Orientation of CsOH in 8 kV/cm and 40 GW/cm²

Treat CsOH as a rigid linear rotor with B = 5.413 GHz. A static field of 8 kV/cm acts on its dipole of 6.71 D, and a nonresonant laser of 40 GW/cm², polarized along that field, acts on its polarizability anisotropy of 2.6 Å³ (B3LYP/def2-TZVPPD). The coupling is 0.5034 GHz per D·kV/cm and 0.3163 GHz per Å³·GW/cm². In units of B, rounded, with constants dropped and nuclear spin ignored,

H = J² − 4.99 cos θ − 6.08 cos²θ,

where θ is the angle between axis and field. The angular momentum J has projection M = 2 on the field. Bound the lowest energy E in this sector, and its ⟨cos θ⟩. All claims are about this model, not about experiment.

Bounds, including derived ones and the tabulated min U and max U, are rounded outwards (lower ones down, upper ones up). Slacks come from the printed numbers.

Put c = cos θ and write the state's θ dependence as (1 − c²)f(c). Then H takes f to −(1 − c²)f″ + 6cf′ + (6 − 4.99c − 6.08c²)f. Dropping the derivatives gives E ≥ −5.07, from c = 1. The field-free state f = 1 has ⟨c⟩ = 0 and ⟨c²⟩ = 1/7, so E ≤ 5.1315.

For f = exp(∫W dc) the local energy is

U = 6 − 4.99c − 6.08c² + 6cW − (1 − c²)(W′ + W²),

and Barta's inequalities put E between its least and greatest values on [−1, 1]. The least is concave in W, so finding a good polynomial W is a convex problem.

W = 0.83 gives U ≈ 5.311 − 0.01c − 5.391c², with minima −0.07 at c = −1 and −0.09 at c = 1.

W = 0.939 + 0.8c gives U ≈ 4.3183 − 0.8584c − 0.2383c² + 1.5024c³ + 0.64c⁴, with minima 4.076 at c = −1 and 4.046 at c = 0.44.

W = 1.0087 + 0.736c − 0.1936c² gives U ≈ 4.246524 − 0.035406c − 0.061652c² + 0.220986c³ + 0.113646c⁴ − 0.284979c⁵ + 0.037481c⁶, with minima 4.23618 at c = −0.57, 4.23633 at c = 0.34 and 4.23660 at c = 1.

In the table, Ritz's upper bound uses a polynomial f of one degree more than W. Degree 25 gives E ≤ 4.24372093, which is 0.888 below the field-free state's energy. Slack is the distance from min U up to that bound, relative to 0.888. The moments are those of the dual optimum, an uncertified distribution on the lowest points of U.

degree of W | min U | slack | max U | Ritz | ⟨c⟩ | ⟨c²⟩ | time
0 | −0.1 | 489% | 5.4 | 4.49 | 0.000 | 1.000 | 30 ms
1 | 4.04 | 23% | 5.4 | 4.270 | 0.317 | 0.262 | 50 ms
2 | 4.2361 | 0.86% | 4.44 | 4.2457 | 0.304 | 0.222 | 80 ms
3 | 4.2404 | 0.37% | 4.79 | 4.243808 | 0.297 | 0.221 | 100 ms
5 | 4.243628 | 0.010% | 4.2497 | 4.24372101 | 0.299 | 0.219 | 100 ms
7 | 4.2437163 | 0.00052% | 4.24418 | 4.24372093 | 0.299 | 0.219 | 300 ms

The state of degree 25 has ⟨c⟩ = 0.299 and ⟨c²⟩ = 0.219. Altogether 4.2437163 ≤ E ≤ 4.24372093, or about 22.97 GHz for CsOH. Ritz's bound is at least as close as Barta's in every row. The constant W = 4.99/6 would make U flat, and the bound exact, if the cos²θ coupling were W² ≈ 0.692 in place of 6.08.

E is concave in the coupling x = 4.99 of cos θ, with slope −⟨cos θ⟩. Lower bounds on either side (each from its own W), with the Ritz bound at x (rounded up), therefore enclose the slope. W of degree 0 gives E ≥ −0.3 at x = −5.01 and E ≥ −0.2 at 14.99, so (−0.3 − 4.3)/10 ≤ ⟨cos θ⟩ ≤ (4.3 + 0.2)/10, or −0.46 ≤ ⟨cos θ⟩ ≤ 0.45. W of degree 1 gives E ≥ 4.82 at x = 1.99 and E ≥ 2.97 at 7.99, so (4.82 − 4.25)/3 ≤ ⟨cos θ⟩ ≤ (4.25 − 2.97)/3, or 0.19 ≤ ⟨cos θ⟩ ≤ 0.43. W of degree 7 gives E ≥ 4.246707 at x = 4.98 and E ≥ 4.240721 at 5, so (4.246707 − 4.243721)/0.01 ≤ ⟨cos θ⟩ ≤ (4.243721 − 4.240721)/0.01, or 0.2986 ≤ ⟨cos θ⟩ ≤ 0.3000. The mean dipole of CsOH along the field is between 2.0036 and 2.0130 D.

Gaps and ratios use the printed bounds unless stated. Intermediate decimals and uncertified values are each rounded from full precision. The final lower bound is the table's at degree 7.